Raising a lower bound a few operators at a time: 8 electrons in 6 orbitals of nitroxyl with its N–H bond stretched to 1.25 Å

Nitroxyl (HNO, SMILES N=O), with its N–H bond stretched from 1.06 to 1.25 Å. It lies in the xy plane. Bond lengths in Å: N–O 1.20. We keep 8 electrons in 6 delocalized RHF/def2-SVP orbitals, named by their main parts, and freeze the other 8. Filled in the mean field: 1 = σ(N–H) + sp(N), 2 = σ(N–H) − sp(N) − p(O), 3 = πz(N–O), 4 = σ(N–H) − sp(N) + p(O). Empty: 5 = πz*(N–O), 6 = σ*(N–H).

Let a_p and b_p remove an up and a down electron from orbital p, and E_pq = a_p†a_q + b_p†b_q. Then H = Σ h_pq E_pq + ½ Σ (pq|rs) (E_pq E_rs − δ_qr E_ps) is defined by these rounded integrals, with h_pq = h_qp and (pq|rs) = (qp|rs) = (rs|pq). Any others are set to zero. That can drop small repulsion integrals. With that and the rounding, this H is only a model of the active space. Energies are in millihartree.
h11 = −4112, h22 = −3993, h33 = −3971, h44 = −3552, h55 = −3808, h66 = −3074, h12 = 19, h14 = 118, h16 = −476, h24 = 2, h26 = −215, h35 = −104, h46 = −392
(11|11) = 696, (11|22) = 443, (11|33) = 425, (11|44) = 469, (11|55) = 515, (11|66) = 581, (22|22) = 570, (22|33) = 529, (22|44) = 513, (22|55) = 534, (22|66) = 408, (33|33) = 582, (33|44) = 474, (33|55) = 571, (33|66) = 388, (44|44) = 494, (44|55) = 494, (44|66) = 444, (55|55) = 614, (55|66) = 445, (66|66) = 604
(12|12) = 48, (13|13) = 30, (14|14) = 77, (15|15) = 61, (16|16) = 106, (23|23) = 23, (24|24) = 174, (25|25) = 23, (26|26) = 44, (34|34) = 15, (35|35) = 186, (36|36) = 9, (45|45) = 22, (46|46) = 88, (56|56) = 18
(11|12) = −21, (11|14) = 16, (11|16) = 119, (11|24) = 127, (11|26) = 45, (11|35) = 142, (11|46) = 14, (22|12) = −8, (22|14) = −49, (22|16) = 52, (22|24) = −54, (22|26) = 28, (22|35) = −31, (22|46) = 94, (33|12) = 5, (33|14) = −34, (33|16) = 63, (33|24) = −68, (33|26) = 19, (33|35) = −55, (33|46) = 84, (44|12) = −4, (44|14) = −22, (44|16) = 32, (44|24) = −21, (44|26) = 13, (44|35) = −11, (44|46) = 49, (55|12) = −17, (55|14) = −43, (55|16) = 95, (55|24) = −10, (55|26) = 37, (55|35) = 16, (55|46) = 87, (66|12) = 21, (66|14) = 63, (66|16) = 42, (66|24) = 91, (66|26) = 22, (66|35) = 95, (66|46) = −34
(12|14) = 50, (12|16) = −10, (12|24) = −44, (12|26) = −19, (12|35) = −35, (12|46) = −18, (13|15) = 41, (13|23) = −5, (13|25) = −13, (13|34) = −8, (13|36) = 10, (13|45) = −9, (13|56) = 16, (14|16) = −18, (14|24) = −2, (14|26) = −20, (14|46) = −50, (15|23) = −12, (15|25) = −17, (15|34) = −8, (15|36) = 14, (15|45) = −17, (15|56) = 22, (16|24) = 21, (16|26) = 35, (16|35) = 48, (16|46) = 58, (23|34) = −4, (23|45) = 21, (23|56) = 5, (24|26) = 53, (24|35) = 144, (24|46) = −22, (25|34) = 18, (25|36) = 4, (25|45) = 6, (25|56) = −2, (26|35) = 51, (26|46) = 37, (34|36) = 4, (35|46) = −9, (36|56) = 11, (45|56) = 4

E₀ is the lowest energy of this finite-basis H for 8 electrons with total spin 0. ⟨H⟩ is linear in the moments γ_pq = ⟨E_pq⟩ and Γ(pq|rs) = ⟨E_pq E_rs⟩ − δ_qr γ_ps, the spin-free one- and two-electron reduced density matrices (RDMs). As H is real, we can take the state to be real, with γ_pq = γ_qp and Γ(pq|rs) = Γ(rs|pq) = Γ(qp|sr). Minimizing ⟨H⟩ over all values of the moments that meet a chosen set of necessary conditions is a semidefinite program, and gives a lower bound (the variational 2-RDM method, or bootstrap).

Our operators are the excitations E_pq, the triplet excitations M_pq = √6 b_p†a_q, the singlet pairs S_pq = b_q a_p + b_p a_q, the triplet pairs T_pq = √6 a_q a_p, the hole pairs S† and T†, and c_p = √2 a_p and c†. The square roots only clear fractions. Averaging a state over all directions of its spin leaves γ and Γ unchanged, so we always do so, for trial states too. Then γ and Γ determine the averages of our operators' products. Normal ordering gives
⟨E_pq†E_rs⟩ = δ_pr γ_qs + Γ(qp|rs)
⟨M_pq†M_rs⟩ = 3δ_pr γ_qs − Γ(qp|rs) − 2Γ(qs|rp)
⟨S_pq†S_rs⟩ = Γ(pr|qs) + Γ(ps|qr)
⟨T_pq†T_rs⟩ = Γ(pr|qs) − Γ(ps|qr)
For holes, add 2δ_pq w_rs + 2δ_rs w_pq − δ_ps w_rq − δ_rq w_ps to each Γ(pq|rs), where w = δ − γ.

The N-representability conditions that we impose are:
- Sum rules, two for the number of electrons and one for the total spin: Σ γ_pp = 8, Σ_r Γ(pq|rr) = 7γ_pq and Σ_r Γ(pr|rq) = −2γ_pq.
- Box bounds: 0 ≤ γ_pp ≤ 2, 0 ≤ Γ(pp|qq) ≤ 4, and any other γ is within ±1 and Γ within ±2.
- ⟨A†A⟩ ≥ 0 for each single operator A above.
- The square O†O has ⟨O†O⟩ ≥ 0 for every real combination O of the operators in a chosen basis, so that their moment matrix ⟨A†B⟩ is positive semidefinite. It has a block for each type of operator, and the constant 1 counts as type E. Complete blocks give the P (S, T), Q (S†, T†) and G (E, M) conditions.

This H is small enough to diagonalize, so we do that first. To make a trial state, we take the main kets of the exact lowest state, and optimize and round their amplitudes. This trial state, which we don't normalize, gives an upper bound. In its kets, pq creates the singlet pair a_p†b_q† + a_q†b_p†, and pp creates a_p†b_p†.
ψ = 200|11 22 33 44⟩ − 45|11 22 44 55⟩ − 22|11 22 33 66⟩ + 11|14 22 33 66⟩ − 11|22 33 44 66⟩ − 10|11 22 33 55⟩ + 8|11 24 33 66⟩ − 7|22 33 44 55⟩ − 6|11 22 33 46⟩ − 6|11 26 35 44⟩ − 5|11 33 44 66⟩ + 5|12 33 44 66⟩ − 5|14 22 33 55⟩ + 4|11 22 35 44⟩ + 4|11 22 55 66⟩ + 4|13 22 44 56⟩ + 3|11 22 35 46⟩ + 3|11 26 44 55⟩ + 3|22 44 55 66⟩ − 2|11 24 55 66⟩ + 2|11 44 55 66⟩ − 2|12 33 44 55⟩ − 2|12 44 55 66⟩ − 2|14 22 55 66⟩ − 2|16 22 35 44⟩ + 2|22 33 55 66⟩ + |11 22 35 66⟩ + |11 23 44 56⟩ + |11 24 35 66⟩ + |16 22 44 55⟩
Its energy is U ≈ −18321.177, and its correlation energy, counted from its first ket, is 85. The orbitals hold 1.98, 1.99, 1.90, 1.96, 0.11 and 0.06 electrons. By the gap we mean U minus the lower bound, and by a gain or loss a rise or fall of the lower bound. We also solve with complete blocks beforehand, and use that bound and E₀ to judge our progress and decide when to stop.

We start from 21 operators, and add 26 by a quick search that, after each solve, takes the candidate with the highest estimated gain per operator. That gives this basis:
Block E: 1, E11, E16, E21, E22, E24, E26, E33, E35, E42, E44, E53, E55
Block M: M11, M12, M14, M16, M21, M22, M24, M26, M33, M35, M46, M53, M55, M61, M62, M64, M66
Block S: S16, S33, S35, S55
Block S†: S11†, S14†, S22†, S33†, S35†, S44†, S55†
Block T: T35
Block T†: T35†
Block c: c3, c5
Block c†: c3†, c5†
The bound is then −19453.

At each step we look for single operators or small groups that would rule out the current minimizer, and shortlist them, mainly by cheap estimates that use ψ. We try each candidate by solving again, and keep the one that raises the bound most per operator. Those that we show or work through are picked afterwards: the winner, and a sample that favours large gains and violations. Choices are made before rounding, and ties or very near ties are broken arbitrarily. Gains, losses and computed bounds follow from the rounded gaps, so a very small gain or loss shows as zero. Moments, matrix entries, weights and other diagnostics are each rounded from unrounded values, so they can disagree in the last digits, or show as zero when small. Numbers are computed in floating point unless they are called proved. Proved bounds are rounded outwards, and the windows between them come from the printed numbers, as do percentages. By the minimizer we mean the optimal moments, taken near their analytic centre if they aren't unique.

The dual solution is a certificate: it writes ⟨H⟩ as the bound plus nonnegative terms, such as weighted squares. A term's slack is its value in ψ, so the slacks add up to the gap and show where the bound, or ψ, falls short. In a tight certificate, an operator's square can therefore have a large weight only if the operator nearly annihilates ψ. A certificate's split into squares isn't unique, so squares that we quote in different places can come from different splits. In tables, O combines the new operators, and perhaps some already in the basis, so that its square has a negative average at the minimizer.

Step 1. The gap is 1132. We try 30 candidates, and show 10.
The off-diagonal moments that lower the minimizer's energy most, relative to ψ, are Γ(46|55) = −2 (0.00 in ψ; coefficient 174 in ⟨H⟩, counting every term with this moment), Γ(14|55) = 2 (0.01 in ψ; coefficient −86 in ⟨H⟩), Γ(35|53) = −0.85 (0.00 in ψ; coefficient 186 in ⟨H⟩) and Γ(14|66) = −1.08 (−0.04 in ψ; coefficient 126 in ⟨H⟩).
add | O | ⟨O†O⟩ | in ψ | gain
E46 | E35 − E46 | −3.9 | 0.17 | 300
E64 | E35 − E64 | −3.8 | 1.9 | 267
M32, M45 | M32 − M45 | −11 | 0.3 | 102
S12 | S55 − 0.8 S12 | −5.3 | 1.4 | 165
S24 | S55 + 0.9 S24 | −6.5 | 1.8 | 155
S26 | S55 − 0.9 S26 | −6.3 | 0.26 | 35
S12† | S12† − 0.7 S33† − 0.7 S35† | −11 | 0.1 | 199
S24† | S24† − S33† | −8.0 | 0.20 | 197
S66† | S66† + 0.8 S33† + 0.8 S35† | −11 | 4.0 | 221
T14 | T14 − 0.9 T35 | −3.3 | 5.8 | 2
We keep E46. Since E46 puts an electron into the nearly full orbital 4, it nearly annihilates ψ, and its square averages to only 0.037 there. The new certificate has E46 in the square of E55 + 0.97 E33 + 0.75 E46 − 5.18 + …, with weight 156.

Step 2. The gap is 832. We try 30 candidates, and show 7.
Slack in each block or other part of the certificate, leaving out any that rounds to zero: box bounds 630, single operators 2, E 55, M 116, S 2, S† 27.
Terms with most slack, taking at most one from each block: 42(2 + Γ(23|45)) has 84; 36(2 + Γ(25|43)) has 72.
(a) The minimizer has Γ(15|25) = 2 (0.02 in ψ; coefficient −34 in ⟨H⟩), Γ(13|25) = 2 (0.00 in ψ; coefficient −26 in ⟨H⟩), Γ(15|23) = 2 (0.00 in ψ; coefficient −24 in ⟨H⟩), Γ(11|22) = 2.99, Γ(12|21) = −1.42, Γ(33|55) = 1.29, Γ(35|53) = −0.64, Γ(35|55) = 0.03 and Γ(55|55) = 0.39. For O = S12 − 0.8 S35 − 0.7 S55,
⟨O†O⟩ = [Γ(11|22) + Γ(12|21)] + 0.64[Γ(33|55) + Γ(35|53)] + 0.98Γ(55|55) − 1.6[Γ(13|25) + Γ(15|23)] − 2.8Γ(15|25) + 2.24Γ(35|55) = 1.57 + 0.42 + 0.38 − 6.40 − 5.60 + 0.07 = −9.56, against 2.0 in ψ.
Adding S12 would constrain Γ(15|25), Γ(13|25), Γ(15|23) and Γ(13|23), whose box-bound terms have slack 67 + 52 + 48 + 20 = 187. It gains 159.
(b) The minimizer has Γ(13|25) = 2 (0.00 in ψ; coefficient −26 in ⟨H⟩) and Γ(15|23) = 2 (0.00 in ψ; coefficient −24 in ⟨H⟩). For A = S12† and B = S35†,
⟨A†A⟩ = 2 − γ11 − γ22 + Γ(11|22) + Γ(12|21) = 0.14
⟨A†B⟩ = Γ(13|25) + Γ(15|23) = 4, ⟨B†B⟩ = 2 − γ33 − γ55 + Γ(33|55) + Γ(35|53) = 0.02
So O = A − B has ⟨O†O⟩ = −7.8, against 0.02 in ψ.
Adding S12† would constrain Γ(15|25), Γ(13|25), Γ(15|23), Γ(13|23) and Γ(14|24), whose box-bound terms have slack 67 + 52 + 48 + 20 + 8 = 195. It gains 200.
Gains from other candidates: M25 and M31 → 68; M41 → 14; S26 → 37; S24† → 191; S66† → 166.
We keep S12†. The operator S12† − 1.5 S22† puts an electron into the combination of orbitals φ1 − 1.5φ2 (where φ_p is orbital p), which already holds 2.00 electrons. So its square averages to only 0.0010 in ψ, against 0.0030 for S12† alone. The new certificate has S12† in the square of S14† − 0.8 S11† − 0.73 S35† + 0.63 S12† − 0.48 S55† − 0.2 S22† + …, with weight 28, and its cross terms with S12† supply all of the coefficient −34 of Γ(15|25) in ⟨H⟩.

Step 3. The gap is 632. We try 30 candidates, and show 10.
(a) The minimizer has Γ(23|45) = −2 (0.00 in ψ; coefficient 42 in ⟨H⟩) and Γ(25|43) = −2 (0.00 in ψ; coefficient 36 in ⟨H⟩). For A = S24† and B = S35†,
⟨A†A⟩ = 2 − γ22 − γ44 + Γ(22|44) + Γ(24|42) = 0
⟨A†B⟩ = Γ(23|45) + Γ(25|43) = −4, ⟨B†B⟩ = 2 − γ33 − γ55 + Γ(33|55) + Γ(35|53) = 0.02
So O = A + B has ⟨O†O⟩ = −8.0, against 0.02 in ψ.
Adding S24† would constrain Γ(23|45), Γ(25|43), Γ(25|45) and Γ(23|43), whose box-bound terms have slack 84 + 72 + 24 + 16 = 196. It gains 194.
(b) The minimizer has Γ(36|56) = −2 (0.00 in ψ; coefficient 22 in ⟨H⟩) and Γ(36|36) = −2 (0.00 in ψ; coefficient 9 in ⟨H⟩). For A = S66†, B = S33† and C = S35†,
⟨A†A⟩ = 4 − 4γ66 + 2Γ(66|66) = 2.37
⟨A†B⟩ = 2Γ(36|36) = −4, ⟨B†B⟩ = 4 − 4γ33 + 2Γ(33|33) = 0.07
⟨A†C⟩ = 2Γ(36|56) = −4, ⟨B†C⟩ = −2γ35 + 2Γ(33|35) = −0.01, ⟨C†C⟩ = 2 − γ33 − γ55 + Γ(33|55) + Γ(35|53) = 0.02
So O = A + 0.9B + 0.9C has ⟨O†O⟩ = −12, against 4.1 in ψ.
Adding S66† would constrain Γ(36|56), Γ(56|56) and Γ(36|36), whose box-bound terms have slack 44 + 36 + 18 = 98. It gains 164.
(c) The minimizer has Γ(23|45) = −2 (0.00 in ψ; coefficient 42 in ⟨H⟩), γ22 = 1.80, γ55 = 0.72, Γ(23|32) = −1.71 and Γ(45|54) = −0.05. For O = E32 + 0.9 E45,
⟨O†O⟩ = [γ22 + Γ(23|32)] + 0.81[γ55 + Γ(45|54)] + 1.8Γ(23|45) = 0.09 + 0.54 − 3.60 = −2.97, against 0.11 in ψ.
Adding E32 and E45 would constrain Γ(23|45), whose box-bound term has slack 84. They gain 71, though neither helps alone.
Gains from other candidates: E64 → 46; M25 and M34 → 120; M25, M34 and M36 → 149; M41 → 6; S66 → 89; T12 → 1; T12† → 4.
We keep S24†. Since S24† puts an electron into the nearly full orbital 2, it nearly annihilates ψ, and its square averages to only 0.0064 there. The new certificate has S24† in the square of S24† − 0.26 S12† + 0.25 S35† + 0.04 S55† + …, with weight 84, and its cross terms with S24† supply all of the coefficient 12 of Γ(25|45) in ⟨H⟩.

Step 4. The gap is 438. We try 31 candidates, and show 10.
Slack by part: box bounds 254, single operators 2, E 48, M 107, S 3, S† 24.
Terms with most slack: the square of M16 − 0.59 M55 − 0.53 M33 − 0.51 M64 + … with weight 42 has 54; 22(2 + Γ(36|56)) has 44.
(a) The minimizer has Γ(36|56) = −2 (0.00 in ψ; coefficient 22 in ⟨H⟩) and Γ(36|36) = −2 (0.00 in ψ; coefficient 9 in ⟨H⟩). For A = S66†, B = S33† and C = S35†,
⟨A†A⟩ = 4 − 4γ66 + 2Γ(66|66) = 2.42
⟨A†B⟩ = 2Γ(36|36) = −4, ⟨B†B⟩ = 4 − 4γ33 + 2Γ(33|33) = 0.08
⟨A†C⟩ = 2Γ(36|56) = −4, ⟨B†C⟩ = −2γ35 + 2Γ(33|35) = −0.02, ⟨C†C⟩ = 2 − γ33 − γ55 + Γ(33|55) + Γ(35|53) = 0.02
So O = A + 0.9B + 0.9C has ⟨O†O⟩ = −12, against 4.1 in ψ.
Adding S66† would constrain Γ(36|56), Γ(56|56) and Γ(36|36), whose box-bound terms have slack 44 + 36 + 18 = 98. It gains 164.
(b) The minimizer has Γ(56|56) = −2 (0.01 in ψ; coefficient 18 in ⟨H⟩), Γ(36|56) = −2 (0.00 in ψ; coefficient 22 in ⟨H⟩), Γ(33|55) = 1.31, Γ(35|53) = −0.64, Γ(35|55) = 0.01, Γ(55|55) = 0.43 and Γ(66|66) = 0.54. For O = S66 + 0.7 S35 + 0.7 S55,
⟨O†O⟩ = 2Γ(66|66) + 0.49[Γ(33|55) + Γ(35|53)] + 0.98Γ(55|55) + 2.8Γ(36|56) + 2.8Γ(56|56) + 1.96Γ(35|55) = 1.08 + 0.33 + 0.42 − 5.60 − 5.60 + 0.02 = −9.35, against 0.22 in ψ.
Adding S66 would constrain Γ(36|56), Γ(56|56) and Γ(36|36), whose box-bound terms have slack 44 + 36 + 18 = 98. It gains 89.
Gains from other candidates: E14 → 125; E32, E56 and E65 → 47; M36 and M65 → 42; M42 → 6; M56 and M65 → 32; S26† → 45; S46† → 48; T12† → 4.
We keep S66†, which puts a singlet pair into σ*(N–H). The new certificate has S66† in the square of S14† + 0.87 S11† + 0.56 S24† + 0.52 S66† + 0.21 S35† + …, with weight 50, and its cross terms with S66† supply all of the coefficient 22 of Γ(36|56) in ⟨H⟩.

Step 5. The gap is 273.5. We try 30 candidates, and show 8.
Terms with most slack: the square of E26 + 0.85 E16 + 0.73 E55 − 2.75 + … with weight 76 has 26; the square of S11† + 0.5 S14† + 0.49 S44† + 0.47 S66† + … with weight 51 has 26; the square of M24 + 0.37 M16 − 0.37 M35 − 0.33 M66 + … with weight 57 has 23.
(a) The minimizer has Γ(33|55) = 0.72 (0.03 in ψ), Γ(25|34) = −0.44 (0.00 in ψ; coefficient 36 in ⟨H⟩), γ22 = 1.87, γ55 = 0.44, Γ(22|44) = 3.05, Γ(24|35) = −0.09, Γ(24|42) = −1.50 and Γ(35|53) = −0.36. For O = M35 − 0.7 M42,
⟨O†O⟩ = [3γ55 − 2Γ(33|55) − Γ(35|53)] + 0.49[3γ22 − 2Γ(22|44) − Γ(24|42)] + 1.4[Γ(24|35) + 2Γ(25|34)] = 0.24 + 0.49 − 1.36 = −0.63, against 0.34 in ψ.
Adding M42 gains 18.4.
(b) The minimizer has Γ(14|53) = −2 (0.00 in ψ; coefficient 0 in ⟨H⟩), γ44 = 1.64 and Γ(14|41) = −1.59. For O = E14 + E35,
⟨O†O⟩ = [γ44 + Γ(14|41)] + [γ55 + Γ(35|53)] + 2Γ(14|53) = 0.05 + 0.08 − 4.00 = −3.87, against 0.14 in ψ.
Adding E14 would constrain Γ(14|53), Γ(14|55) and Γ(14|35), whose box-bound terms have slack 18 + 18 + 16 = 52. It gains 67.6.
Gains from other candidates: E25, E36 and E43 → 35.0; E41 → 66.8; M25 and M36 → 29.8; S26 → 38.1; S46† → 47.4; T15† and T34† → 18.2.
We keep E14.

Step 6. The gap is 205.9. We try 30 candidates, and show 9.
(a) The minimizer has Γ(34|36) = −2 (0.00 in ψ; coefficient 8 in ⟨H⟩), γ33 = 1.91, γ44 = 1.82, γ66 = 0.21, Γ(33|33) = 1.90, Γ(44|66) = 0.23 and Γ(46|64) = −0.13. For O = S33† + S46†,
⟨O†O⟩ = [4 − 4γ33 + 2Γ(33|33)] + [2 − γ44 − γ66 + Γ(44|66) + Γ(46|64)] + 4Γ(34|36) = 0.16 + 0.07 − 8.00 = −7.77, against 0.20 in ψ.
Adding S46† would constrain Γ(45|65) and Γ(34|36), whose box-bound terms have slack 16 + 16 = 32. It gains 43.2.
(b) The minimizer has Γ(13|25) = 2 (0.00 in ψ; coefficient −26 in ⟨H⟩), Γ(15|23) = −2 (0.00 in ψ; coefficient −24 in ⟨H⟩), Γ(11|22) = 3.71, Γ(12|21) = −1.83, Γ(33|55) = 0.33 and Γ(35|53) = −0.16. For O = T35 − 0.6 T12,
⟨O†O⟩ = [Γ(33|55) − Γ(35|53)] + 0.36[Γ(11|22) − Γ(12|21)] − 1.2[Γ(13|25) − Γ(15|23)] = 0.49 + 1.99 − 4.80 = −2.32, against 2.2 in ψ.
Adding T12 would constrain Γ(15|23) and Γ(13|25), whose box-bound terms have slack 2 + 2 = 4. It gains 2.3.
Gains from other candidates: E23 and E56 → 18.4; M25 and M36 → 29.8; M41 → 11.4; S26 → 38.7; S46 → 32.3; S66 → 5.3; S26† → 40.5.
We keep S46†.

Step 7. The gap is 162.7. We try 30 candidates, and show 9.
Off the diagonal, the energy is lowered most by Γ(23|45) = −2.00 (0.00 in ψ; coefficient 42 in ⟨H⟩), γ46 = 0.05 (−0.05 in ψ; coefficient −784 in ⟨H⟩) and Γ(13|65) = −2 (0.00 in ψ; coefficient 32 in ⟨H⟩).
add | O | ⟨O†O⟩ | in ψ | gain
E25, E36 | E25 + E36 | −4.0 | 0.01 | 15.9
M25, M36 | M25 − M36 | −12 | <0.1 | 29.9
M25, M36, M56 | M25 − 0.7 M36 + 0.7 M56 | −17 | 0.1 | 37.9
M41 | M35 + 0.7 M41 − 0.2 M53 | −0.18 | 0.063 | 7.6
S26 | S26 + S35 | −7.7 | 0.08 | 39.1
S26† | S26† + S35† | −7.9 | 0.02 | 41.4
T12 | T35 − 0.5 T12 | −2.3 | 1.5 | 2.7
T24 | T35 + 0.6 T24 | −2.6 | 2.1 | 8.0
T14† | T14† − T35† | −8.0 | <0.01 | 4.0
We keep S26†.

Step 8. The gap is 121.3. We try 30 candidates, and show 11.
Terms with most slack: the square of E26 + 0.97 E16 − 0.65 E21 − 1.97 + … with weight 82 has 23; the square of S11† + 0.37 S44† + 0.35 S66† + 0.34 S22† + … with weight 61 has 21.
(a) The minimizer has Γ(13|65) = −2 (0.00 in ψ; coefficient 32 in ⟨H⟩), Γ(15|63) = 1.93 (0.00 in ψ; coefficient 28 in ⟨H⟩), Γ(11|66) = 0.25, Γ(16|61) = −0.12, Γ(33|55) = 0.24 and Γ(35|53) = −0.12. For O = T16 + T35,
⟨O†O⟩ = [Γ(11|66) − Γ(16|61)] + [Γ(33|55) − Γ(35|53)] + 2[Γ(13|65) − Γ(15|63)] = 0.37 + 0.36 − 7.86 = −7.13, against 0.16 in ψ.
Adding T16 gains 7.1.
(b) The minimizer has Γ(25|34) = −0.48 (0.00 in ψ; coefficient 36 in ⟨H⟩), γ22 = 1.91, γ55 = 0.20, Γ(22|44) = 3.53, Γ(24|35) = −0.03 and Γ(24|42) = −1.75. For O = M35 − 0.9 M42,
⟨O†O⟩ = [3γ55 − 2Γ(33|55) − Γ(35|53)] + 0.81[3γ22 − 2Γ(22|44) − Γ(24|42)] + 1.8[Γ(24|35) + 2Γ(25|34)] = 0.24 + 0.34 − 1.78 = −1.20, against 0.38 in ψ.
Adding M42 gains 17.4.
Gains from other candidates: E12 → 7.0; E25 and E34 → 11.8; E62 → 17.2; E64 → 12.6; M15 and M36 → 8.1; T14† → 4.0; T16† → 7.8; T24† → 11.9; T26† → 3.9.
We keep M42. The new certificate has M42 in the square of M35 + 0.4 M66 − 0.39 M14 − 0.32 M42 + …, with weight 39.

Step 9. The gap is 103.9. We try 30 candidates, and show 9.
Slack by part: box bounds 32, single operators 1, E 31, M 16, S 2, S† 22.
(a) The minimizer has Γ(13|45) = 2 (0.00 in ψ; coefficient −18 in ⟨H⟩) and Γ(15|43) = −2.00 (0.00 in ψ; coefficient −16 in ⟨H⟩). For A = T14† and B = T35†,
⟨A†A⟩ = 6 − 3γ11 − 3γ44 + Γ(11|44) − Γ(14|41) = 0.02
⟨A†B⟩ = Γ(13|45) − Γ(15|43) = 4.00, ⟨B†B⟩ = 6 − 3γ33 − 3γ55 + Γ(33|55) − Γ(35|53) = 0
So O = A − B has ⟨O†O⟩ = −8.0, against less than 0.01 in ψ.
Adding T14† gains 4.0.
(b) The minimizer has Γ(13|65) = −2 (0.00 in ψ; coefficient 32 in ⟨H⟩), Γ(15|63) = 1.93 (0.00 in ψ; coefficient 28 in ⟨H⟩), Γ(11|66) = 0.23, Γ(16|61) = −0.11, Γ(33|55) = 0.32 and Γ(35|53) = −0.16. For O = T16 + T35,
⟨O†O⟩ = [Γ(11|66) − Γ(16|61)] + [Γ(33|55) − Γ(35|53)] + 2[Γ(13|65) − Γ(15|63)] = 0.34 + 0.48 − 7.86 = −7.04, against 0.16 in ψ.
Adding T16 gains 7.0.
(c) The minimizer has Γ(25|43) = 2 (0.00 in ψ; coefficient 36 in ⟨H⟩) and Γ(23|45) = −2.00 (0.00 in ψ; coefficient 42 in ⟨H⟩). For A = T24† and B = T35†,
⟨A†A⟩ = 6 − 3γ22 − 3γ44 + Γ(22|44) − Γ(24|42) = 0.04
⟨A†B⟩ = Γ(23|45) − Γ(25|43) = −4.00, ⟨B†B⟩ = 6 − 3γ33 − 3γ55 + Γ(33|55) − Γ(35|53) = 0
So O = A + B has ⟨O†O⟩ = −8.0, against less than 0.01 in ψ.
Adding T24† gains 12.0.
Gains from other candidates: E15, E25 and E34 → 15.7; E25 and E34 → 11.7; T12†, T24† and T26† → 20.3; T14†, T24† and T26† → 20.1; T16† → 7.8; T26† → 4.0.
We keep T24†.

If a square averages to −v at the minimizer, forcing it up to zero should raise the bound by about kv²/2, where k is its stiffness. A new operator often gains more than that, since it allows other squares too. One extra solve gives the stiffness of every square: 1/k = gᵀ(∇²Φ)⁻¹g, where g is the gradient of that average with respect to the independent moments, and Φ = −μ Σ log det is the interior-point solver's barrier, summed over the blocks and scalar inequalities, at the central path's point with μ = gap/200. These estimates can be a poor guide, so we leave them out at steps where box bounds account for much of the gap.

Step 10. The gap is 91.9. We try 30 candidates, and show 10.
Off the diagonal, the energy is lowered most by Γ(13|65) = −2 (0.00 in ψ; coefficient 32 in ⟨H⟩), γ46 = 0.02 (−0.05 in ψ; coefficient −784 in ⟨H⟩), Γ(13|25) = 2.00 (0.00 in ψ; coefficient −26 in ⟨H⟩) and Γ(13|45) = 2 (0.00 in ψ; coefficient −18 in ⟨H⟩).
add | lowest eigenvector of the enlarged matrix | eigenvalue −v | eigenvector's square in ψ | k | kv²/2 | gain
E31, E65 | 0.7 E31 + 0.7 E65 | −1.8 | 0.10 | 21 | 34 | 7.5
E62 | 0.8 E35 + 0.4 E46 + 0.2 E16 + 0.2 E62 + … | −0.083 | 0.053 | 1300 | 4.5 | 11.7
E64 | 0.7 E46 + 0.5 E16 + 0.3 E26 + 0.2 E64 + … | −0.090 | 0.052 | 1000 | 4.1 | 10.9
M15, M36 | 0.7 M36 − 0.7 M15 | −2.0 | 0.01 | 18 | 36 | 8.2
M41 | 0.7 M35 + 0.5 M41 − 0.4 M11 + 0.3 M14 + … | −0.17 | 0.040 | 63 | 0.9 | 4.2
T16 | 0.7 T16 + 0.7 T35 | −3.5 | 0.08 | 5.1 | 31 | 7.0
T26 | 0.7 T26 + 0.7 T35 | −3.6 | 0.09 | 1.4 | 9.1 | 3.6
T14† | 0.7 T35† − 0.7 T14† + … | −4.0 | <0.01 | 1.4 | 11 | 4.0
T16† | 0.7 T35† + 0.7 T16† | −3.9 | <0.01 | 5.4 | 41 | 7.8
T26† | 0.7 T26† + 0.7 T35† + … | −4.0 | <0.01 | 1.4 | 11 | 4.1
We keep E62.

Step 11. The gap is 80.2. We try 29 candidates, and show 8.
Terms with most slack: the square of S11† + 0.38 S44† + 0.36 S35† + 0.34 S66† + … with weight 54 has 19; the square of E16 − 0.69 E21 + 0.48 E35 − 0.98 + … with weight 134 has 12.
(a) The minimizer has Γ(46|46) = −0.40 (−0.21 in ψ; coefficient 88 in ⟨H⟩), Γ(46|64) = −0.077 (−0.02 in ψ; coefficient 88 in ⟨H⟩), Γ(16|64) = −0.024 (0.02 in ψ; coefficient 116 in ⟨H⟩), γ44 = 1.81, γ66 = 0.135, Γ(16|46) = −0.16 and Γ(16|61) = −0.08. For O = E46 + 0.6 E16 + 0.3 E64,
⟨O†O⟩ = [γ66 + Γ(46|64)] + 0.36[γ66 + Γ(16|61)] + 0.09[γ44 + Γ(46|64)] + 1.2Γ(16|64) + 0.6Γ(46|46) + 0.36Γ(16|46) = 0.058 + 0.020 + 0.156 − 0.029 − 0.240 − 0.058 = −0.093, against 0.074 in ψ.
Adding E64 would give the enlarged matrix the lowest eigenvalue −0.094, whose eigenvector's square has stiffness 670, which suggests a gain of 3.0. It gains 9.2.
(b) The minimizer has Γ(13|25) = 2.00 (0.00 in ψ; coefficient −26 in ⟨H⟩) and Γ(15|23) = −2 (0.00 in ψ; coefficient −24 in ⟨H⟩). For A = T12† and B = T35†,
⟨A†A⟩ = 6 − 3γ11 − 3γ22 + Γ(11|22) − Γ(12|21) = 0.01
⟨A†B⟩ = Γ(13|25) − Γ(15|23) = 4.00, ⟨B†B⟩ = 6 − 3γ33 − 3γ55 + Γ(33|55) − Γ(35|53) = 0
So O = A − B has ⟨O†O⟩ = −8.0, against less than 0.01 in ψ.
Adding T12† would give eigenvalue −4.0 and stiffness 1.6, so we expect 13. It gains 4.0.
(c) The minimizer has Γ(13|65) = −2 (0.00 in ψ; coefficient 32 in ⟨H⟩), Γ(15|63) = 1.94 (0.00 in ψ; coefficient 28 in ⟨H⟩), Γ(11|66) = 0.18, Γ(33|55) = 0.28 and Γ(35|53) = −0.13. For O = T16 + T35,
⟨O†O⟩ = [Γ(11|66) − Γ(16|61)] + [Γ(33|55) − Γ(35|53)] + 2[Γ(13|65) − Γ(15|63)] = 0.26 + 0.41 − 7.88 = −7.21, against 0.16 in ψ.
Adding T16 would give eigenvalue −3.6 and stiffness 5.7, so we expect 37. It gains 7.2.
Gains from other candidates: E31 and E65 → 7.4; M15 and M36 → 8.2; S16† → 5.9; T14† → 4.0; T16† → 7.9.
We keep E64.

Step 12. The gap is 71.0. We try 28 candidates.
Slack by part: box bounds 20, single operators 1, E 19, M 10, S 2, S† 19.
As a check, we then solve for each operator not yet in block S, with these gains: S11 → 0.0; S12 → 0.1; S13 → 0.0; S14 → 0.0; S15 → 0.0; S22 → 0.0; S23 → 0.0; S24 → 0.1; S25 → 0.0; S26 → 0.1; S34 → 0.0; S36 → 0.0; S44 → 0.2; S45 → 0.0; S46 → 1.9; S56 → 0.0; S66 → 9.7.
And for each not yet in block T: T12 → 2.8; T13 → 0.0; T14 → 2.9; T15 → 0.0; T16 → 7.5; T23 → 0.0; T24 → 0.0; T25 → 0.0; T26 → 3.8; T34 → 0.0; T36 → 0.0; T45 → 0.0; T46 → 0.0; T56 → 0.0.
And for each not yet in block T†: T12† → 4.0; T13† → 0.0; T14† → 4.0; T15† → 0.0; T16† → 7.9; T23† → 0.0; T25† → 0.0; T26† → 4.0; T34† → 0.0; T36† → 0.0; T45† → 0.0; T46† → 0.0; T56† → 0.0.
The best of these is also the best of our candidates. We keep S66, which takes a singlet pair from σ*(N–H). The new certificate has S66 in the square of S16 + 0.47 S35 + 0.37 S55 + 0.22 S66 + …, with weight 30, and its cross terms with S66 supply 10 of the coefficient 18 of Γ(56|56) in ⟨H⟩.

Step 13. The gap is 61.3. We try 26 candidates, and show 6.
add | O | ⟨O†O⟩ | in ψ | gain
E61 | E35 + 0.6 E16 + 0.4 E46 + 0.3 E53 + 0.2 E61 + 0.1 E62 | −0.048 | 0.041 | 9.1
M15, M36 | M15 − M36 | −3.9 | 0.03 | 7.9
T12, T16, T26 | T35 + 0.6 T16 + 0.6 T26 − 0.3 T12 | −11 | 0.6 | 14.5
T16 | T16 + T35 | −7.4 | 0.16 | 7.5
T12† | T12† − T35† | −8.0 | <0.01 | 4.0
T16† | T16† + T35† | −7.9 | 0.01 | 7.9
We keep E61, which moves an electron from σ(N–H) + sp(N) to σ*(N–H).

Step 14. The gap is 52.2. We try 24 candidates, and show 8.
Slack by part: box bounds 20, single operators 1, E 13, M 11, S 3, S† 4.
add | O | ⟨O†O⟩ | in ψ | gain
E12 | E12 − 0.8 E35 | −0.19 | 0.091 | 6.8
E15, E36 | E15 − E36 | −3.9 | 0.01 | 7.8
M41 | M35 + 0.8 M41 − 0.2 M53 | −0.39 | 0.078 | 3.4
T12 | T35 − 0.5 T12 | −2.3 | 1.5 | 2.7
T12† | T12† − T35† | −8.0 | <0.01 | 4.0
T12†, T16†, T26† | T35† − 0.6 T12† + 0.6 T16† + 0.6 T26† | −14 | <0.1 | 16.7
T16† | T16† + T35† | −7.9 | 0.01 | 8.0
T26† | T26† + T35† | −8.0 | 0.01 | 4.0
We keep T16†, which puts a triplet pair into σ(N–H) + sp(N) and σ*(N–H).

Step 15. The gap is 44.2. We try 24 candidates, and show 8.
Terms with most slack: the square of E21 − 0.84 E26 − 0.76 E16 − 0.69 + … with weight 83 has 6; the square of M16 − 0.82 M14 − 0.48 M22 − 0.46 M21 + … with weight 45 has 6; 2.0(2 + Γ(23|65)) has 4.0.
(a) The minimizer has Γ(15|43) = −2 (0.00 in ψ; coefficient −16 in ⟨H⟩) and Γ(13|45) = 1.99 (0.00 in ψ; coefficient −18 in ⟨H⟩). For A = T14† and B = T35†,
⟨A†A⟩ = 6 − 3γ11 − 3γ44 + Γ(11|44) − Γ(14|41) = 0.04
⟨A†B⟩ = Γ(13|45) − Γ(15|43) = 3.99, ⟨B†B⟩ = 6 − 3γ33 − 3γ55 + Γ(33|55) − Γ(35|53) = 0
So O = A − B has ⟨O†O⟩ = −7.9, against less than 0.01 in ψ.
Adding T14† gains 4.0.
(b) The minimizer has Γ(12|53) = 0.20 (0.00 in ψ; coefficient −70 in ⟨H⟩), γ22 = 1.96, γ55 = 0.21, Γ(12|21) = −1.91 and Γ(35|53) = −0.09. For O = E12 − 0.8 E35,
⟨O†O⟩ = [γ22 + Γ(12|21)] + 0.64[γ55 + Γ(35|53)] − 1.6Γ(12|53) = 0.050 + 0.077 − 0.320 = −0.193, against 0.091 in ψ.
Adding E12 gains 6.8.
Gains from other candidates: E25, E31 and E45 → 7.7; M25, M31 and M36 → 7.6; S11 → 0.2; T26 → 3.7; T12† → 4.0; T26† → 4.2.
We keep E12.

Step 16. The gap is 37.4. We try 24 candidates.
As a check, we then solve for each operator not yet in block S, with these gains: S11 → 0.3; S12 → 0.0; S13 → 0.0; S14 → 0.0; S15 → 0.0; S22 → 0.0; S23 → 0.0; S24 → 0.0; S25 → 0.0; S26 → 0.0; S34 → 0.0; S36 → 0.0; S44 → 0.3; S45 → 0.0; S46 → 0.0; S56 → 0.0.
And for each not yet in block T: T12 → 2.8; T13 → 0.0; T14 → 2.8; T15 → 0.0; T16 → 0.0; T23 → 0.0; T24 → 0.0; T25 → 0.0; T26 → 3.7; T34 → 0.0; T36 → 0.0; T45 → 0.0; T46 → 0.0; T56 → 0.0.
And for each not yet in block T†: T12† → 4.0; T13† → 0.0; T14† → 4.0; T15† → 0.0; T23† → 0.0; T25† → 0.0; T26† → 4.5; T34† → 0.0; T36† → 0.0; T45† → 0.0; T46† → 0.0; T56† → 0.0.
The best of these is also the best of our candidates. We keep T26†.

Steps 17 to 22, showing only what we keep:
step | gap | add | O | ⟨O†O⟩ | in ψ | gain
17 | 32.9 | T14† | T14† − T35† | −8.0 | <0.01 | 4.0
18 | 28.93 | T12† | T12† − T35† | −8.0 | <0.01 | 4.00
19 | 24.93 | S16† | S16† + 0.7 S33† | −0.35 | 0.10 | 3.57
20 | 21.36 | M41 | M41 + 0.8 M35 | −0.35 | 0.29 | 2.53
21 | 18.83 | S13†, S56† | S13† + 0.2 S56† | −0.045 | 0.042 | 1.93
22 | 16.90 | S23†, S34† | S23† − 0.8 S34† + 0.2 S56† | −0.10 | 0.041 | 1.59

With 24 operators added, the bound is −18336.49 and the gap is 15.31. We stop here to keep the program small.

To judge what completing one block would gain, we can add up kv²/2 over the negative eigenvectors that it would have at the last minimizer:
block | lowest eigenvalue | Σ kv²/2 | gain
E | −0.073 | 0.04 | 3.14
M | −0.20 | 0.12 | 1.58
S | −0.15 | 0.34 | 1.80
S† | −0.041 | 0.70 | 2.94
T | 0.016 | 0 | 0.00
T† | −0.077 | 1.3 | 3.83
Completing every block, which gives all of P, Q and G, would leave a gap of 5.17. Adding the T1 and T2 conditions as well, ⟨O†O + OO†⟩ ≥ 0 for every cubic O, would leave 0.907.

The sum-of-squares certificate for the conditions that we chose, rounded to rational numbers and verified in exact arithmetic, proves E₀ ≥ −18336.49. These are some of its main squares:
weight | operator | slack
246 | E35 + 0.43 E24 − 0.43 E33 + 1.97 + … | 2.2
172 | E33 + 0.99 E55 + 0.86 E22 − 5.65 + … | 2.3
145 | E26 + 0.59 E16 + 0.27 E46 + 0.25 E24 + … | 0.9
112 | S11† − 0.49 S12† − 0.34 S14† + 0.32 S24† + … | 1.9
59 | M16 − 0.39 M55 + 0.38 M46 − 0.27 M33 + … | 0.9
35 | M35 − 0.75 M11 − 0.34 M24 − 0.31 M42 + … | 0.9
The sum E33 + E55 counts the electrons in πz(N–O) and πz*(N–O) together, and that number fluctuates much less than its parts: its variance is 0.019 in ψ, against 0.19 for E33 alone.

With the trial state, we have proved −18336.49 ≤ E₀ ≤ −18321.17, a window of 15.32, or 18% of ψ's correlation energy. Our earlier diagonalization gave E₀ ≈ −18321.95, so the lower bound is off by 14.54 and the upper by 0.78.